The lowest energy per electron in the attractive Hubbard model on the dimerized zigzag ladder

Spin-½ electrons move on an infinite one-dimensional lattice with sites A and B in each cell. Each cell's bonds, with the far end's cell offset in brackets, are of three types:
  α (strong): A–B, with t = 1
  β (weak): B–A(1), with t = 0.5
  γ (second neighbours): A–A(1), B–B(1), with t = 0.25
Each site has four bonds.

  H = −Σ_bonds t T_ij + Σ_sites U d_i,

with T_ij = Σ_σ (c†_iσ c_jσ + h.c.), n_i = n_i↑ + n_i↓ and d_i = n_i↑ n_i↓. Here U = −4. What is the least x = x_c for which H + xN ≥ 0 at every electron number N? Then −x_c is the infimum of the energy per electron.

Bounds are rounded outwards (lower ones down, upper ones up), and Lanczos's values of Δ up; a tiny safety margin can shift even round values. Percentages come from the printed bounds.

A lower bound on x_c. A pair of energy Δ shows that x_c ≥ −Δ/2. At wave number k the one-electron levels solve ε² + (cos k)ε − 1.125 − cos k + 0.125 cos 2k = 0. Apply c†_A↑ c†_A↓ + c†_B↑ c†_B↓, summed over the cells R with phase exp(ikR) at k = 0, to the empty lattice. Lanczos's recursion from this state has the diagonal elements −4, −12/11, ≈−1.4331, ≈−1.6285, ≈−0.28534 and squared couplings 5.5, 1019/484, ≈1.3547, ≈1.9947. Numbers marked ≈ are rounded from exact fractions, which the later steps use. Two vectors give Δ = −28/11 − √(256/121 + 5.5) ≤ −5.3051, and further ones −5.4388, −5.4523 and −5.4540.
A larger basis has every configuration, up to translation, that H reaches in a few steps from a pair within one site. With 98 of them, the lowest Δ is about −5.454 at k = 0, −5.422 at π/6, −5.330 at π/3, −5.193 at π/2, −5.037 at 2π/3, −4.902 at 5π/6 and −4.844 at π. At k = 0 the proved bounds are:
steps | configurations | x_c is at least
1 | 10 | 2.6800
2 | 18 | 2.7236
3 | 26 | 2.7269
4 | 34 | 2.7271
6 | 50 | 2.7272
Going on to 98 configurations adds nothing at this precision.
One electron at k = 0 has energy at most −2.0000, so x_c ≥ 2, which is no better.

An upper bound. Spread the terms of one cell of H + xN over equivalent places in a cluster operator h, or in several (I, II, …). The whole is then a positive sum of symmetric copies of these, so if the empty state is lowest in each, it is an exact ground state. The table has the least x for which this was proved, with each type of term's total shared equally and with the shares optimized. In equal sharing, each of several clusters counts once for every symmetric copy that it has per cell. All sites are equivalent. Sites are named by position, so B1 is site B of cell 1.
row | sites | bonds | equal weights | optimized | excess over 2.7272 | seconds
(a) | A0 B0; B0 A1; A0 A1 | 1α; 1β; 1γ | 5.124 | 3.237 | 19% | <0.1
(b) | A0 B0 A1 | 1α 1β 1γ | 3.088 | 3.001 | 10% | <0.1
(c) | A0 B0 A1 B1 | 2α 1β 2γ | 2.993 | 2.880 | 5.6% | <0.1
(d) | A0 B0 A1 B1 A2 | 2α 2β 3γ | 3.003 | 2.808 | 3.0% | 0.2
(e) | A0 B0 A1 B1 A2 B2 | 3α 2β 4γ | 2.916 | 2.774 | 1.7% | 0.4
(f) | A0 B0 A1 B1 A2 B2 A3 | 3α 3β 5γ | 2.944 | 2.753 | 0.95% | 2

Row (a), with sites numbered from 1 as listed, has bonds α 12 in I, β 12 in II and γ 12 in III. At x = 3.24, take
  h on I = −T_12 − 4(d_1 + d_2)/2 + 3.238(n_1 + n_2)/2.
  h on II = −0.5 T_12 − 2(d_1 + d_2)/2 + 1.62(n_1 + n_2)/2.
  h on III = −0.5 T_12 − 2(d_1 + d_2)/2 + 1.622(n_1 + n_2)/2.
With 1, 2, … electrons the lowest levels are all positive: about 0.62, 0.002, 1.86, 2.48 on I; 0.31, 0.002, 0.93, 1.24 on II; 0.31, 0.004, 0.93, 1.24 on III. So x_c ≤ 3.24. The table's 3.237 has a separate certificate, not shown, with less rounded coefficients.

Row (b) has bonds α 12, β 23, γ 13. At x = 3.01, take
  h = −T_12 − 0.5 T_23 − 0.5 T_13 − 3.5 d_1 − 3.499 d_2 − 1.001 d_3 + 2.507 n_1 + 2.506 n_2 + 1.007 n_3.
The levels are all positive: about 0.51, 0.01, 1.25, 1.58, 3.81, 4.04. So x_c ≤ 3.01. The table's 3.001 has a separate certificate.

Row (d) has bonds α 12 34, β 23 45, γ 13 24 35. At x = 2.81, take
  h = −0.246 T_12 − 0.754 T_34 − 0.524 T_23 + 0.024 T_45 − 0.265 T_13 + 0.011 T_24 − 0.246 T_35 − 0.785 d_1 − 1.453 d_2 − 4.969 d_3 − 0.88 d_4 + 0.087 d_5 + 0.591 n_1 + 1.032 n_2 + 3.191 n_3 + 0.778 n_4 + 0.028 n_5.
The levels are all positive: about 0.001, 0.002, 0.04, 0.15, 0.38, 0.48, 1.08, 1.18, 2.91, 3.24. So x_c ≤ 2.81. The table's 2.808 has a separate certificate.

Row (e) has bonds α 12 34 56, β 23 45, γ 13 24 35 46. At x = 2.78, take
  h = −0.171(T_12 + T_56)/2 − 0.829 T_34 − 0.5(T_23 + T_45)/2 − 0.281(T_13 + T_46)/2 − 0.219(T_24 + T_35)/2 − 0.275(d_1 + d_6)/2 − 1.499(d_2 + d_5)/2 − 6.226(d_3 + d_4)/2 + 0.3(n_1 + n_6)/2 + 1.065(n_2 + n_5)/2 + 4.195(n_3 + n_4)/2.
The levels are all positive: about 0.08, 0.004, 0.10, 0.11, 0.30, 0.36, 0.64, 0.69, 1.24, 1.28, 3.03, 3.12. So x_c ≤ 2.78. The table's 2.774 has a separate certificate.

Row (f) is best, and equal weights reach only 2.916. Result: 2.7272 ≤ x_c ≤ 2.753. So no larger complex can lie more than 0.0258 per electron below the best of the trial states. The upper bound comes from row (f), by a separate certificate that is not shown.